A moment bootstrap for the ionic Hubbard model on the fluorite net at n = 1

Spin-½ electrons move on an infinite three-dimensional lattice with sites A, B and C in each cell. Each cell's bonds, with the far end's cell offset in brackets, are A–B, A–C, A–C(1,0,0), B–A(1,0,0), A–C(0,1,0), B–A(0,1,0), A–C(0,0,1), B–A(0,0,1). Coordination numbers are 8 for A, and 4 for B and C.

  H = −Σ_bonds t T_ij + Σ_sites [(U/2) q_i² + ε q_i],

with T_ij = Σ_σ (c†_iσ c_jσ + h.c.) and q_i = n_i − 1. Here t = 1 and U = 5; ε = −1 on A; ε = 1 on B and C. There is n = 1 electron per site, and e is the ground-state energy per site. Which families of operators raise the lower bound on e most?

Bounds on e are rounded outwards (lower ones down, upper ones up), and a tiny safety margin can shift even round values. Gaps and percentages come from the rounded bounds.

For any operators O_a, the matrix ⟨O_a† O_b⟩ is positive semidefinite. The expectation values (moments) of a ground state averaged over the symmetries of H obey this. So the least energy of all symmetric moments that do, and that have the given density, is a lower bound, which a sum of squares certifies. Sites are named by position, so B100 is site B of cell (1,0,0). The equations of motion
  [c↑(A111), H] = −[c↑(B011) + c↑(B101) + c↑(B110) + c↑(A111) + c↑(B111) + c↑(C111) + c↑(C112) + c↑(C121) + c↑(C211)] + 5(n↓(A111) − ½) c↑(A111),
  [c↑(B000), H] = −[c↑(A000) + c↑(A001) + c↑(A010) + c↑(A100)] + c↑(B000) + 5(n↓(B000) − ½) c↑(B000)
suggest which O to try.

Positive density matrices on single bonds, kept throughout, give e ≥ −4.2279. At that optimum the amplitudes g = ⟨c†_i↑ c_j↑⟩ around site A have Σg² = 8 × 0.4868² ≈ 1.896, above Pauli's limit ⟨n↑⟩(1 − ⟨n↑⟩) = 0.500 × 0.500 ≈ 0.250. Operators are taken from windows: those of radius 0 to 2, counted in bonds, around the sites A000 B000 hold 2, 12 and 36 sites. Taking as O every c_i and c†_i in the largest window gives −1.7265. That optimum has Σg² = 8 × 0.1685² ≈ 0.227. The site is empty, spin up, spin down or doubly occupied with probabilities 0.0104, 0.48065, 0.48065 and 0.0283, for which Cauchy–Schwarz allows 0.48065(√0.0104 + √0.0283)² ≈ 0.035, so no state has these moments. Adding b_iσ = (2n_i,−σ − 1)c_iσ gives −1.2158. With windows of radius 0, 1 and 2 this bound is −4.2279, −1.3106 and −1.2158.

Upper bounds come from trial states. Uncorrelated sites, filled at random so as to minimize just the on-site terms, have energy 0. A Hartree–Fock state (local spins up to 0.39, a net spin of 0.17 per site) gives e ≤ −0.8970. Separate rods holding 2/3 of the bonds, in matrix-product states of bond dimension 50, give e ≤ −0.6586. A gap is the distance from a lower bound to −0.8970, relative to the energy 0.8970 gained over the uncorrelated sites.

Each round now tries every remaining family and keeps the best. One-site operators fill the window of radius 2, and the others that of radius 1, which has 14 bonds. Here a pair i, j is a bond; a triple i, j, k is any three connected sites; l is two bonds from i; S is the spin. Adjoints and all spin components are included. The 4-site ρ is the density matrix of the sites A000 B000 A001 C001. A ground state also has ⟨[H, O]⟩ = 0, which is tried for number-conserving O of low degree whose equation needs no new moments. Each entry is the rise of the rounded lower bound, in percent of the distance 0.3188 from −1.2158 to the upper bound, and 0 stands for anything under 0.05.
family | new moments at first | round 1 | round 2 | round 3 | round 4
{n_i, n_i², S_i, c†_i c_j} | 189 | 0 | 0 | 0 | 0
{c_i c_i, c_i c_j} | 62 | 0 | 0 | 0 | 0
q_i c_j | 126 | 4.9 | 0.2 | 0.3 | 0.3
S_i c_j | 146 | 28.5 | kept | kept | kept
c†_i c_j c_j | 126 | 0.6 | 0.1 | 0.1 | 0.1
q_i q_j | 14 | 0 | 0 | 0 | 0
S_i b_j | 146 | 5.3 | 0.7 | 1.0 | kept
c_i c_j c_k | 405 | 0 | 0 | 0 | 0
c_i c_l | 88 | 0 | 0 | 0 | 0
S_i c_l | 435 | 9.5 | 3.1 | kept | kept
4-site ρ | 288 | 0 | 1.4 | 0.1 | 0.8
⟨[H, O]⟩ = 0 | 0 | 0.2 | 0.4 | 0.2 | 0.2
Once S_i c_j is in, the gain from 4-site ρ grows from 0% to 1.4%. Once S_i b_j is in, the gain from 4-site ρ grows from 0.1% to 0.8%. Most of what S_i c_l offered in round 1 is also supplied by S_i c_j. Most of what q_i c_j offered in round 1 is also supplied by S_i c_j.

In the ladder each row adds to those above it. The last columns are some uncertified means at one optimum. Sums and limits use their unrounded values.
added | moments | largest matrix | seconds for this solve alone | lower bound | gap | q_i² on A | q_i² on B and C | q_i on B and C | T_ij | S_i·S_j | Σg² | its Cauchy–Schwarz limit
bonds only | 14 | 4 | <0.1 | −4.2279 | 371% | 0.386 | 0.386 | 0.000 | 1.947 | −0.461 | 1.896 | 0.237
c_i | 34 | 36 | <0.1 | −1.7265 | 92% | 0.039 | 0.030 | −0.009 | 0.674 | −0.721 | 0.227 | 0.035
b_i | 82 | 72 | 0.2 | −1.2158 | 36% | 0.329 | 0.156 | −0.074 | 0.619 | −0.328 | 0.192 | 0.209
S_i c_j | 228 | 100 | 0.7 | −1.1251 | 25% | 0.342 | 0.182 | −0.071 | 0.607 | −0.126 | 0.184 | 0.215
S_i c_l | 795 | 168 | 6 | −1.1151 | 24% | 0.346 | 0.189 | −0.071 | 0.608 | −0.096 | 0.185 | 0.216
S_i b_j | 1173 | 196 | 13 | −1.1119 | 24% | 0.354 | 0.191 | −0.071 | 0.611 | −0.093 | 0.187 | 0.219
4-site ρ | 1411 | 196 | 16 | −1.1093 | 24% | 0.360 | 0.193 | −0.072 | 0.613 | −0.092 | 0.188 | 0.220
A spin with eight neighbours has Σ_j S_i·S_j ≥ −2.5. In the row 'b_i', site A holds a spin with probability 0.671, which allows −1.678, yet the sum is −2.626. The later rows respect this to 0.01 at that site.

From the bound −1.1093 after round 4, leaving out c_i costs 0.4995; b_i costs 0.2138; S_i c_j costs 0.0401; S_i c_l costs 0.0070; S_i b_j costs 0.0055; 4-site ρ costs 0.0026.

The gap 0.2123 of the best bound splits among the terms of H by the difference of their uncertified means:
term | coefficient per site | mean in the bound | in the best trial state | part of the gap
q_i² on A | 5/6 | 0.3595 | 0.3556 | −0.003
q_i on A | −1/3 | 0.1449 | 0.1457 | −0.0003
q_i² on B and C | 5/3 | 0.1929 | 0.1997 | 0.011
q_i on B and C | 2/3 | −0.0725 | −0.0729 | −0.0003
T_ij | −8/3 | 0.6126 | 0.5359 | 0.205

Result: −1.1093 ≤ e ≤ −0.8970, a gap of 24%.